The order of the levels of the Gaussian-screened Coulomb potential

In the continuum in three dimensions, H = −½∇² + V(r) in atomic units, with V(r) = −e^(−0.005r²)/r. A level's label starts with its number of radial nodes plus ℓ + 1. In what order do the lowest levels come, and how short a proof does each step have?

Bounds are rounded outwards (lower ones down, upper ones up), and each staircase's heights away from the curve that it bounds, sometimes with an extra margin. Gaps between levels come from the printed numbers.

At a fixed energy ε, w = √r times the radial function obeys w″ = Qw in the variable ln r, with Q = (ℓ + ½)² + 2r²(V − ε). By Sturm's theorem its zeros count the sector's levels below ε, and raising Q can only remove zeros. So a staircase above Q can prove that one level is below ε, and a staircase below Q that the next is above. The table lists consecutive levels from a validated integration, with the running number of states, not counting spin. It then gives the gap to the next level, between the middles of their intervals and relative to the lower one's binding energy, a separating ε, and the fewest steps found for the two staircases, with at most 60 each and round radii.

level | E between | states | gap | ε | steps
1s | −0.4927 and −0.4926 | 1 | 79% | −0.22 | 5 + 2
2p | −0.10303 and −0.10302 | 4 | 3.7% | – | none found
2s | −0.09926 and −0.09925 | 5 | 80% | −0.04 | 7 + 3
3d | −0.01938 and −0.01937 | 10 | 13% | – | none found
3p | −0.01685 and −0.01684 | 13 | 7.3% | – | none found
3s | −0.01562 and −0.01561 | 14 | – | – | –

On a step of height ±k², let a be k times its length in ln r. Then y = w′/w becomes k(y + k tanh a)/(k + y tanh a) for +k², and k(y − k tan a)/(k + y tan a) for −k². A finite first step starts w at y = k, and the last step adds a zero if it's entered with y < −k. A wall is an infinitely high step, which starts w at zero or ends the count. Each row gives the radius where a step ends, its height (proved in interval arithmetic), a, the new y and the zeros so far. The proof itself uses unrounded a and y.

For 1s < −0.22, Q = 0.25 + 0.44r² − 2r e^(−0.005r²), and a staircase above Q must give at least one zero:
r | height | a | y | zeros
0.36 | 0.26 | – | 0.5099 | 0
0.87 | −0.41 | 0.5650 | 0.06910 | 0
3.3 | −1.15 | 1.430 | −5.146 | 0
6.2 | 6.94 | 1.661 | 3.297 | 1
∞ | wall | – | – | 1

For 2p > −0.22, Q = 2.25 + 0.44r² − 2r e^(−0.005r²), and a staircase below Q must give no zeros:
r | height | a | y | zeros
19.5 | 0.0817 | – | 0.2858 | 0
∞ | 163.7341 | – | k ≈ 12.80 | 0

For 2s < −0.04, Q = 0.25 + 0.08r² − 2r e^(−0.005r²), and a staircase above Q must give at least two zeros:
r | height | a | y | zeros
0.48 | 0.26 | – | 0.5099 | 0
1.05 | −0.69 | 0.6502 | −0.08307 | 0
4.1 | −1.75 | 1.802 | 4.370 | 1
8.4 | −5.91 | 1.744 | −1.968 | 1
11 | −2.08 | 0.3889 | −5.805 | 1
18 | 19.05 | 2.149 | 5.291 | 2
∞ | wall | – | – | 2

For 3d > −0.04, Q = 6.25 + 0.08r² − 2r e^(−0.005r²), and a staircase below Q must give no zeros:
r | height | a | y | zeros
3.2 | 0.988 | – | 0.9940 | 0
11.5 | −0.908 | 1.219 | −0.4169 | 0
∞ | 4.957 | – | k ≈ 2.226 | 0